Bounds from the relative motion of a pair: 8 bosons in a 2D trap at coupling 2

In the 2D continuum and in oscillator units, 8 bosons have H = Σ (pᵢ² + rᵢ²)/2 + Σ 2/rᵢⱼ, with 28 pairs. Bound the lowest energy E.

Final and intermediate bounds are rounded outwards (lower ones down, upper ones up), with their coefficients rounded in the safe direction. Gaps come from the printed bounds.

1. Hall and Post's identity. Σ pᵢ² = ((Σ pᵢ)² + Σ (pᵢ − pⱼ)²)/8, and the same holds for positions. So H is the centre of mass, at 1, plus 1/4 of a sum over pairs of h = −∇² + r²/4 + 8/r.

2. The pair. If φu > 0 and Q = r(h − ε)(φu)/φ ≥ 0, then h ≥ ε at that angular momentum, by Barta's inequality. The polynomial u is the series solution of Q = 0, cut off and rounded down.
ε = 5.1, φ = exp(−0.095r²): Q = −ru″ − (1 − 0.38r²)u′ + (8 − 4.72r + 0.2139r³)u.
Then u = 1 + 8r gives Q ≥ 59.2r − 34.8r² + 0.213r³ + 1.71r⁴ ≥ r(r − 2.564)²(8.9818 + 1.71r), term by term.
ε = 5.37, φ = exp(−0.165r²): Q = −ru″ − (1 − 0.66r²)u′ + (8 − 4.71r + 0.1411r³)u.
Then u = 1 + 8r + 14.8r² gives Q ≥ 0.09r + 86r² − 50.04r³ + 1.128r⁴ + 2.088r⁵ ≥ r²(r − 2.653)²(12.206 + 2.088r), term by term.
ε = 5.51, φ = exp(−0.22r²): Q = −ru″ − (1 − 0.88r²)u′ + (8 − 4.63r + 0.0564r³)u.
Then u = 1 + 8r + 14r² + 9.1r³ gives Q ≥ 3.37r + 0.1r² + 32.6r³ − 17.7r⁴ + 0.789r⁵ + 0.513r⁶ ≥ r³(r − 2.92)²(3.784 + 0.513r), term by term.
ε = 5.600, φ = exp(−0.245r²): Q = −ru″ − (1 − 0.98r²)u′ + (8 − 4.62r + 0.0099r³)u.
Then u = 1 + 8r + 14.8r² + 9.92r³ + 2.50r⁴ gives Q ≥ 0.18r + 0.0019r³ + 3.413r⁴ − 1.604r⁵ + 0.09820r⁶ + 0.02475r⁷ ≥ r⁴(r − 3.510)²(0.27194 + 0.02475r), term by term.
The first polynomial gives E ≥ 1 + 7·5.1 = 36.7, and the last E ≥ 1 + 7·5.600 = 40.2.

3. A trial state. With all 8 in exp(−r²/2), the relative motion has the oscillator energy 7, half of it kinetic, and Σ⟨1/rᵢⱼ⟩ = 28·√(π/2) ≤ 35.093.

4. The upper bound. Stretching only the relative coordinates by t gives ⟨H⟩ ≤ 1 + 7/(2t²) + 7t²/2 + 70.186/t. At t = 2.2, E ≤ 50.57.

Result: 40.2 ≤ E ≤ 50.57. Relative to the trial energy's rise above the free level, 50.57 − 8 = 42.57, the gaps are 32.6% (first polynomial) and 24.4% (last polynomial). The pair's numerical solution, which guided each ε, would raise 40.2 to 40.33 (uncertified).

Second case. 8 bosons have H = Σ (pᵢ² + rᵢ²)/2 + Σ 3.8/rᵢⱼ, with 28 pairs.

1. Hall and Post's identity. Σ pᵢ² = ((Σ pᵢ)² + Σ (pᵢ − pⱼ)²)/8, and the same holds for positions. So H is the centre of mass, at 1, plus 1/4 of a sum over pairs of h = −∇² + r²/4 + 15.2/r.

2. The pair.
ε = 7.4, φ = exp(−0.05r²): Q = −ru″ − (1 − 0.2r²)u′ + (15.2 − 7.2r + 0.24r³)u.
Then u = 1 + 15r gives Q ≥ 0.2 + 220r − 105r² + 0.24r³ + 3.6r⁴ ≥ r(r − 3.10)²(22.56 + 3.6r), term by term.
ε = 7.7, φ = exp(−0.105r²): Q = −ru″ − (1 − 0.42r²)u′ + (15.2 − 7.28r + 0.2059r³)u.
Then u = 1 + 15r + 55r² gives Q ≥ 0.2 + 0.72r + 733r² − 354r³ + 3.08r⁴ + 11.3r⁵ ≥ r²(r − 3.142)²(74.089 + 11.3r), term by term.
ε = 7.86, φ = exp(−0.15r²): Q = −ru″ − (1 − 0.6r²)u′ + (15.2 − 7.26r + 0.16r³)u.
Then u = 1 + 15r + 55r² + 81r³ gives Q ≥ 0.2 + 0.74r + 7.1r² + 898r³ − 440r⁴ + 8.8r⁵ + 12.9r⁶ ≥ r³(r − 3.153)²(90.147 + 12.9r), term by term.
ε = 8.03, φ = exp(−0.195r²): Q = −ru″ − (1 − 0.78r²)u′ + (15.2 − 7.25r + 0.0979r³)u.
Then u = 1 + 15.2r + 55.9r² + 83.4r³ + 59.3r⁴ gives Q ≥ 0.19r + 0.736r² + 0.9069r³ + 493.3r⁴ − 239.5r⁵ + 8.164r⁶ + 5.805r⁷ ≥ r⁴(r − 3.27)²(46.12 + 5.805r), term by term.
The first polynomial gives E ≥ 1 + 7·7.4 = 52.8, and the last E ≥ 1 + 7·8.03 = 57.21.

3. A trial state. As in the last case.

4. The upper bound. Stretching only the relative coordinates by t gives ⟨H⟩ ≤ 1 + 7/(2t²) + 7t²/2 + 133.36/t. At t = 2.7, E ≤ 76.39.

Result: 57.21 ≤ E ≤ 76.39. Relative to the trial energy's rise above the free level, 76.39 − 8 = 68.39, the gaps are 34.5% (first polynomial) and 28.0% (last polynomial). The pair's numerical solution would raise 57.21 to 58.16 (uncertified).

Third case. 8 bosons have H = Σ (pᵢ² + rᵢ²)/2 + Σ 6/rᵢⱼ, with 28 pairs.

1. Hall and Post's identity. Σ pᵢ² = ((Σ pᵢ)² + Σ (pᵢ − pⱼ)²)/8, and the same holds for positions. So H is the centre of mass, at 1, plus 1/4 of a sum over pairs of h = −∇² + r²/4 + 24/r.

2. The pair.
ε = 10.0, φ = exp(−0.05r²): Q = −ru″ − (1 − 0.2r²)u′ + (24 − 9.8r + 0.24r³)u.
Then u = 1 + 24r gives Q ≥ 566r − 231r² + 0.24r³ + 5.76r⁴ ≥ r(r − 3.65)²(42.28 + 5.76r), term by term.
ε = 10.3, φ = exp(−0.11r²): Q = −ru″ − (1 − 0.44r²)u′ + (24 − 9.86r + 0.2016r³)u.
Then u = 1 + 24r + 140r² + 340r³ gives Q ≥ 6.14r + 73.9r² + 6900r³ − 2900r⁴ + 28.2r⁵ + 68.5r⁶ ≥ r³(r − 3.622)²(524.41 + 68.5r), term by term.
ε = 10.66, φ = exp(−0.205r²): Q = −ru″ − (1 − 0.82r²)u′ + (24 − 9.84r + 0.0819r³)u.
Then u = 1 + 24r + 141r² + 351r³ + 454r⁴ + 332r⁵ + 138r⁶ gives Q ≥ 2.16r + 8.52r² + 3.881r³ + 7.585r⁴ + 33.30r⁵ + 1435r⁶ − 641.8r⁷ + 27.19r⁸ + 11.30r⁹ ≥ r⁶(r − 3.623)²(109.06 + 11.30r), term by term.
The first polynomial gives E ≥ 1 + 7·10.0 = 71, and the last E ≥ 1 + 7·10.66 = 75.62.

3. A trial state. As in the last case.

4. The upper bound. Stretching only the relative coordinates by t gives ⟨H⟩ ≤ 1 + 7/(2t²) + 7t²/2 + 210.56/t. At t = 3.1, E ≤ 102.93.

Result: 75.62 ≤ E ≤ 102.93. Relative to the trial energy's rise above the free level, 102.93 − 8 = 94.93, the gaps are 33.6% (first polynomial) and 28.8% (last polynomial). The pair's numerical solution would raise 75.62 to 76.37 (uncertified).